He₂³⁺ along a magnetic field of 4.7e7 T

Nuclei of charges 2 and 2 are fixed on the z axis at −0.2 and 0.2, at distances r₁ and r₂ from the electron. In atomic units the nonrelativistic electron has H = ½(p + A)² − 100 − 2/r₁ − 2/r₂, with A = 100(−y, x, 0), so B = 200, and the lowest Landau level is at 0. In the 3D continuum, enclose E, the lowest level with L_z = 0.

Bounds, including those on constants and percentages, are rounded outwards (lower ones down, upper ones up), as are the least and greatest depths. Gaps and percentages come from the printed numbers.

A share 0.36 of p²/2 holds the united charge's level n = 1 at −8/0.36, and lowers the Landau level by 100(1 − √0.64) ≈ 20.0, so E ≥ −42.3.

The Landau level n costs 200n. Let Vₙ(z) be the attraction's element between levels 0 and n. A unit charge at the origin has V₀ = 10·g, with ζ = 10·|z| and g = √π exp(ζ²) erfc ζ. That peaks at √(100π) ≤ 17.8, where (Vₙ/V₀)² = 1/4, 9/64 and 25/256 for n = 1, 2, 3, and falls as 1/|z| − 0.005/|z|³. On n ≥ 1, a computed matrix norm gives 1/r ≤ 1.61n√B, so the attraction uses at most 4·1.61/√200 ≤ 0.46 of those levels' cost. Completing the square on them puts E between the lowest levels of the 1D wells V₀ (of all the nuclei) and
  W = V₀ + Y/0.54,  Y = Σ Vₙχₙ over all n ≥ 1.
Freezing z gives χₙ = Vₙ/(200n), and Schur's test allows the smoothed χₙ = (200n + ½p_z²)⁻¹Vₙ. The table's Y is summed from unrounded Vₙ.
z | axial attraction | V₀ | V₁ | V₂ | frozen Y | smoothed Y
0 | 20.0 | 18.1 | 1.48 | 0.29 | 0.011 | 0.018
0.2 | ∞ | 40.3 | 17.9 | 13 | 2.8 | 1.4
0.225 | 84.7 | 31.9 | 10.5 | 6.5 | 0.73 | 0.59
0.25 | 44.4 | 26.2 | 6.47 | 3.3 | 0.25 | 0.26
0.3 | 24.0 | 19.1 | 2.81 | 1.0 | 0.042 | 0.060
0.4 | 13.3 | 12.3 | 0.784 | 0.15 | 0.0031 | 0.0049
0.7 | 6.22 | 6.13 | 0.0849 | 0.0039 | 3.6e-5 | 4.1e-5
2.2 | 1.83 | 1.83 | 0.00196 | 6.5e-6 | 1.9e-8 | 1.9e-8

The nodes of u″ = −q²u, q² = 2(depth + ε), count the levels below ε. Take ε = −23.7 with the frozen W's greatest depth in each step, and ε = −17.7 with V₀'s least. Start from u′(0) = 0, by symmetry, and carry q and u′/u unrounded.
z | greatest | q | final u′/u | least | q | final u′/u
0 to 0.08 | 20.3 | 2.61i | 0.536 | 18.1 | 0.894 | −0.0641
0.08 to 0.12 | 23.5 | 0.632i | 0.541 | 20.1 | 2.19 | −0.257
0.12 to 0.15 | 27.9 | 2.90 | 0.283 | 23.2 | 3.32 | −0.593
0.15 to 0.18 | 35.6 | 4.88 | −0.432 | 27.3 | 4.38 | −1.19
0.18 to 0.2 | 45.5 | 6.60 | −1.32 | 33.7 | 5.66 | −1.88
0.2 to 0.22 | 45.5 | 6.60 | −2.26 | 33.2 | 5.57 | −2.60
0.22 to 0.24 | 35.1 | 4.77 | −2.84 | 28.1 | 4.56 | −3.19
0.24 to 0.28 | 29 | 3.26 | −3.69 | 21.3 | 2.68 | −3.98
0.28 to 0.33 | 21.6 | 2.05i | −4.27 | 16.3 | 1.67i | −4.80
0.33 to 0.42 | 16.5 | 3.79i | −4.79 | 11.5 | 3.52i | −6.39
Beyond 0.42 the depths 11.6 and 0 add a node if u′/u < −4.92 and −5.95. With 0 and 1 nodes in z > 0, −23.7 ≤ E ≤ −17.7.

With fine steps, and χ₁ to χ_N smoothed and used in the trial f(z)(|0⟩ + Σχₙ|n⟩):
N | lower | upper | gap/binding | seconds
0 | −20.77 | −20.18 | 2.9% | 0.4
1 | −20.68 | −20.33 | 1.7% | 0.4
3 | −20.65 | −20.38 | 1.3% | 0.5
10 | −20.64 | −20.39 | 1.2% | 0.4
40 | −20.64 | −20.40 | 1.2% | 0.5
Relative gaps use the electron's binding energy at the best upper bound, 20.4, or about 560 eV. The adiabatic approximation, which keeps V₀ alone, has its level between −20.19 and −20.18. So the fine steps account for a gap of at most 0.050%, and that approximation misses between 1.0% and 2.3% of the binding. The binding energy is overstated 2.1 times by the shared kinetic energy.

The adiabatic state has ⟨V₀⟩ ≈ 23.0 and √⟨z²⟩ ≈ 0.228 (uncertified), and rms distance from the axis √(2/200) ≈ 0.100.

At spacing R the nuclei repel with 4/R:
R | E from | to | total from | to
0.1 | −28.9 | −28.1 | 11.1 | 11.9
0.2 | −25.7 | −25.2 | −5.7 | −5.2
0.3 | −22.9 | −22.5 | −9.6 | −9.1
0.4 | −20.7 | −20.4 | −10.7 | −10.4
0.6 | −17.6 | −17.4 | −11.0 | −10.7
0.8 | −15.9 | −15.6 | −10.9 | −10.6
1.6 | −13.6 | −13.3 | −11.1 | −10.8
These points don't bracket a minimum. A lone He⁺ with L_z = 0 has its lowest level between −12.2 and −12.0, below every total here.